A wire network of eight cells at flux 2/5 per square

· · 1 2 3 ·
· 4 4 4 5 5
6 7 8 · · ·
6 · · · · ·

Equal digits mark the unit squares of one cell, and thin wires follow the cells' outlines. With f = 2/5 flux quanta per square, bound the lowest eigenvalue λ of (−i d/ds − a)², where a is the vector potential along a wire and junctions are Kirchhoff. In a superconductor, λ sets the Little–Parks shift of Tc.

Bounds are rounded outwards (lower ones down, upper ones up). Percentages come from the printed bounds.

From the picture's lower left corner, the junctions are at A(3, 4), B(4, 4), C(2, 3), D(3, 3), E(4, 3), F(5, 3), G(1, 2), H(2, 2), I(3, 2), J(4, 2), K(1, 1), L(2, 1). A ring of length P whose flux is δ from an integer costs at least (2πδ/P)². Share out each wire's kinetic energy among rings:

cells enclosed | wires | P | flux | level | share | share×level ≥
1 | AC AD CD | 4 | 2/5 | π²/25 | 1/4 | 0.0986
3 | BE BF EF | 4 | 2/5 | π²/25 | 1/4 | 0.0986
6 | GK GK′ | 6 | 4/5 | π²/225 | 1/2 | 0.0219
8 | HI HL IL | 4 | 2/5 | π²/25 | 1/4 | 0.0986
4, 7 | CD CG DE EJ GK HI HL IJ KL | 10 | 8/5 | 4π²/625 | 1/4 | 0.0157
4, 8 | CD CG DE EJ GH HL IJ IL | 10 | 8/5 | 4π²/625 | 1/4 | 0.0157
6, 7 | GH GK′ HL KL | 8 | 6/5 | π²/400 | 1/4 | 0.0061
2, 3, 5 | AB AD BF DE EJ FJ | 10 | 8/5 | 4π²/625 | 1/2 | 0.0315
2, 4, 5 | AB AD BE CD CG EF FJ GH HI IJ | 14 | 12/5 | 4π²/1225 | 1/4 | 0.0080
6, 7, 8 | GH GK′ HI IL KL | 10 | 8/5 | 4π²/625 | 1/4 | 0.0157
1, 2, 4, 5, 7, 8 | AB AC BE CG EF FJ GK IJ IL KL | 16 | 18/5 | π²/400 | 1/4 | 0.0061

No wire's shares may exceed 1 in all, and each wire collects share×level from every ring through it. The phase θ is for later.

wire | cells beside it | ℓ | θ = 2πf∫x dy | share used | cost per probability
AB | 2 | 1 | 0 | 1 | 0.0315 + 0.0080 + 0.0061 = 0.0456
AC | 1 | 2 | −8π/5 | 1/2 | 0.0986 + 0.0061 = 0.1047
AD | 1, 2 | 1 | −12π/5 | 1 | 0.0986 + 0.0315 + 0.0080 = 0.1381
BE | 2, 3 | 1 | −16π/5 | 3/4 | 0.0986 + 0.0080 + 0.0061 = 0.1127
BF | 3 | 2 | −4π | 3/4 | 0.0986 + 0.0315 = 0.1301
CD | 1, 4 | 1 | 0 | 1 | 0.0986 + 0.0157 + 0.0157 + 0.0080 = 0.1380
CG | 4 | 2 | −4π/5 | 1 | 0.0157 + 0.0157 + 0.0080 + 0.0061 = 0.0455
DE | 2, 4 | 1 | 0 | 1 | 0.0157 + 0.0157 + 0.0315 = 0.0629
EF | 3, 5 | 1 | 0 | 3/4 | 0.0986 + 0.0080 + 0.0061 = 0.1127
EJ | 4, 5 | 1 | −16π/5 | 1 | 0.0157 + 0.0157 + 0.0315 = 0.0629
FJ | 5 | 4 | −24π/5 | 1 | 0.0315 + 0.0080 + 0.0061 = 0.0456
GH | 4, 7 | 1 | 0 | 1 | 0.0157 + 0.0061 + 0.0080 + 0.0157 = 0.0455
GK | 6, 7 | 1 | −4π/5 | 1 | 0.0219 + 0.0157 + 0.0061 = 0.0437
GK′ | 6 | 5 | 4π/5 | 1 | 0.0219 + 0.0061 + 0.0157 = 0.0437
HI | 4, 8 | 1 | 0 | 1 | 0.0986 + 0.0157 + 0.0080 + 0.0157 = 0.1380
HL | 7, 8 | 1 | −8π/5 | 1 | 0.0986 + 0.0157 + 0.0157 + 0.0061 = 0.1361
IJ | 4 | 1 | 0 | 1 | 0.0157 + 0.0157 + 0.0080 + 0.0061 = 0.0455
IL | 8 | 2 | −12π/5 | 1 | 0.0986 + 0.0157 + 0.0157 + 0.0061 = 0.1361
KL | 7 | 1 | 0 | 1 | 0.0157 + 0.0061 + 0.0157 + 0.0061 = 0.0436

The cheapest wire bounds the whole, so λ ≥ 0.0436, set by KL. From above, London's trial state has constant modulus. If its phase winds (0, 1, 0, 1, 1, 1, 0, 1) times around the cells, its loop currents 2πj obey Kirchhoff's equations, with lengths as resistances and winding − flux as the source:

4j₁ − j₂ − j₄ = −2/5
−j₁ + 4j₂ − j₃ − j₄ = 1 − 2/5
−j₂ + 4j₃ − j₅ = −2/5
−j₁ − j₂ + 8j₄ − j₅ − j₇ − j₈ = 1 − 6/5
−j₃ − j₄ + 6j₅ = 1 − 4/5
6j₆ − j₇ = 1 − 4/5
−j₄ − j₆ + 4j₇ − j₈ = −2/5
−j₄ − j₇ + 4j₈ = 1 − 2/5

Thus j ≈ (−0.07414, 0.11252, −0.06670, −0.00909, 0.02070, 0.02273, −0.06364, 0.13182), and Σj×(right side) ≈ 0.2389. Times 4π², over the total length 30, this gives λ ≤ 0.3144. The windings (0, 1, 0, 1, 1, 1, 1, 0) give the next-lowest value, 0.3356.

Solving on each wire gives an exact count. The levels below k² number Σ⌊kℓ/π⌋ plus the negative pivots of the Hermitian matrix with diagonal Σ cot kℓ and off-diagonals −Σexp(iθ)/sin kℓ.

Here every kℓ is below π, so only the pivots count.

k | pivots, A to L | count
0.4129 | 5.49, 4.36, 3.70, 4.43, 6.78, 2.11, 4.31, 5.41, 4.34, 1.04, 0.795, 0.0088 | 0
0.413 | 5.49, 4.35, 3.70, 4.43, 6.77, 2.11, 4.31, 5.40, 4.34, 1.04, 0.791, −0.0092 | 1

The count gives 0.170486 ≤ λ ≤ 0.170569. The rings reach 26% of that upper bound, and London's exceeds it by 84%.

The three methods at this and other fields:

flux f | rings' bound, best shares | λ | London's bound | windings
1/20 | 0.0153 | 0.0251 to 0.0252 | 0.0253 | (0, 0, 0, 0, 0, 0, 0, 0)
1/10 | 0.0442 | 0.0905 to 0.0906 | 0.0997 | (0, 0, 0, 1, 0, 0, 0, 0)
1/5 | 0.0655 | 0.180 to 0.181 | 0.197 | (0, 0, 0, 1, 0, 0, 0, 0)
3/10 | 0.0848 | 0.207 to 0.208 | 0.269 | (0, 0, 0, 1, 1, 1, 0, 0)
2/5 | 0.0468 | 0.170486 to 0.170569 | 0.315 | (0, 1, 0, 1, 1, 1, 0, 1)
1/2 | 0.0831 | 0.152 to 0.153 | 0.364 | (0, 1, 0, 2, 1, 1, 0, 1)